Ground-state energy of soft matter in the plane with the soft-core repulsion 1/(1 + (r/0.85)⁶)

Identical classical particles lie in the plane at mean density 1, with the pair energy v(r) = 1/(1 + (r/0.85)⁶). They may coincide. Bound e₀, the infimum of the energy per particle e over all periodic configurations, with any cell and any number of particles in it.

Bounds are rounded outwards (lower ones down, upper ones up). Unless stated otherwise, gaps come from the printed bounds.

Poisson summation gives, for any smooth and rapidly falling radial h,
e = [ĥ(0) − h(0)]/2 + ½ Σ n (v − h)(r) + ½ Σ m ĥ(k),
where n is the mean number of partners at distance r, m ≥ 0 is the Bragg intensity at |k| > 0 (1 for each reciprocal vector of a lattice), and transforms use exp(−2πik·x). The first term is Cohn and Kumar's bound if h ≤ v and ĥ ≥ 0. Numerically v̂(0) = 2.745, and v̂ dips to −0.12 at k = 0.91, so h = v isn't allowed. The triangular crystal has its first Bragg shell at 1.075, and putting that at the dip would take (1.075/0.91)² = 1.4 particles per site.

The best trial crystal from a wider scan, and four of its rivals, with each pair on a site costing v(0) = 1. Both v and e use the unrounded r, and e covers all shells, with the tail bounded.
crystal | per site | first three r (n) on other sites | v(r) | e, at most
triangular | 1 | 1.075 (6), 1.861 (6), 2.149 (6) | 0.197, 0.00899, 0.00381 | 0.6361
square | 1 | 1 (4), 1.414 (4), 2 (4) | 0.274, 0.0450, 0.00586 | 0.668
triangular | 2 | 1.52 (12), 2.632 (12), 3.039 (12) | 0.0297, 0.00113, 0.000478 | 0.690
square | 2 | 1.414 (8), 2 (8), 2.828 (8) | 0.0450, 0.00586, 0.000736 | 0.712
kagome | 2 | 1.316 (8), 2.28 (8), 2.632 (12) | 0.0677, 0.00268, 0.00113 | 0.792
Thick alternating slabs of two crystals do better: triangular with 2 per site (volume 0.81 per particle, e ≤ 0.8486) and triangular with 1 per site (volume 1.09 per particle, e ≤ 0.5126). The lever rule gives them 9/28 and 19/28 of the particles, so e₀ ≤ 0.6206.

A certificate of degree 3. With x = 0.3πr² and y = πk²/0.3, the transform takes x, x², x³ times e⁻ˣ to 1 − y, 2 − 4y + y², 6 − 18y + 9y² − y³ times 0.3^(−1) e⁻ʸ. So
h = (0.999 − 0.542x + 0.0901x² − 0.00225x³) e⁻ˣ has
ĥ = 0.3^(−1) (0.6237 + 0.2221y + 0.06985y² + 0.00225y³) e⁻ʸ.
Interval arithmetic proves h ≤ v and ĥ ≥ 0. It's nearly tight at r = 0 (v = 1.000, h = 0.9990), r = 1.3 (v = 0.07247, h = 0.07223) and r = 2.59 (v = 0.001248, h = 0.001087). With ĥ(0) = 2.0790 it gives e₀ ≥ 0.540.

Higher degrees, verified in the same way, with the best of five widths. Gaps are relative to the upper bound. The shells (uncertified) are the first with a weight over 0.001 in the relaxed optimum, the cheapest n, m ≥ 0 that obey Poisson's formula to that degree. No configuration need have them.
degree | x/πr² | r (n) | k (m) | lower bound | gap | seconds (for that width)
3 | 0.3 | 0 (0.37), 1.298 (9.39), 2.586 (24.8) | – | 0.5433 | 12% | 0.03
7 | 0.4 | 0 (0.36), 1.253 (8.18), 2.236 (12.4) | 0.924 (6.04) | 0.5640 | 9.1% | 0.06
15 | 0.3 | 0 (0.36), 1.252 (8.15), 2.193 (9.6) | 0.923 (6.01), 1.663 (13.3) | 0.5664 | 8.7% | 0.09
27 | 0.3 | 0 (0.36), 1.252 (8.15), 2.169 (8.14) | 0.922 (6), 1.597 (6) | 0.5667 | 8.7% | 0.1
41 | 0.3 | 0 (0.36), 1.252 (8.15), 2.169 (8.14) | 0.922 (6), 1.598 (6) | 0.5668 | 8.7% | 0.3
So 0.5668 ≤ e₀ ≤ 0.6206.

The gap, from unrounded values, shell by shell in the best trial state (within a slab, m is multiplied by its density):
crystal, per site | shell | n or m | share of gap
triangular, 2 | r = 0 | 1 | under 0.1%
triangular, 2 | r = 1.368 | 12 | 7.4%
triangular, 2 | k = 0.844 | 7.41 | 10.3%
triangular, 2 | k = 1.462 | 7.41 | 0.7%
triangular, 1 | r = 1.122 | 6 | 30.0%
triangular, 1 | r = 1.943 | 6 | 1.7%
triangular, 1 | k = 1.029 | 5.5 | 10.5%
triangular, 1 | k = 1.783 | 5.5 | under 0.1%
The density difference between the slabs, which is intensity near k = 0, supplies 38.5%. Farther shells supply 0.9%.

The last h also proves e₀ ≥ 1.0668ρ − 0.5 at every density ρ. If no two particles are closer than r₀, h ≤ v is only needed beyond it, and degree 41 gives e ≥ 0.5779 for r₀ = 0.2, e ≥ 0.5916 for r₀ = 0.3 and e ≥ 0.6239 for r₀ = 0.5. So no configuration that keeps all particles 0.5 apart can reach e₀.

The relaxed optimum ignores that particles are indivisible. Its shells, unrounded, give the count X in a random disc of area 1.4 the variance 0.152, but an integer with that mean has at least 0.24. Averaging (X − 1)(X − 2) ≥ 0 gives Yamada's condition Σ n γ(r) ≥ 0.8, where γ is the overlap of two such windows, which ends at r = 1.335. So h + λγ ≤ v adds 0.4λ to the bound. With λ ≈ 0.27 and a new h of degree 41, 0.5768 ≤ e₀ ≤ 0.6206, which closes 19% of the gap. The first shells move to r (n) = 0 (0.4), 1.22 (5.56), 1.448 (3.47), 2.322 (12.9).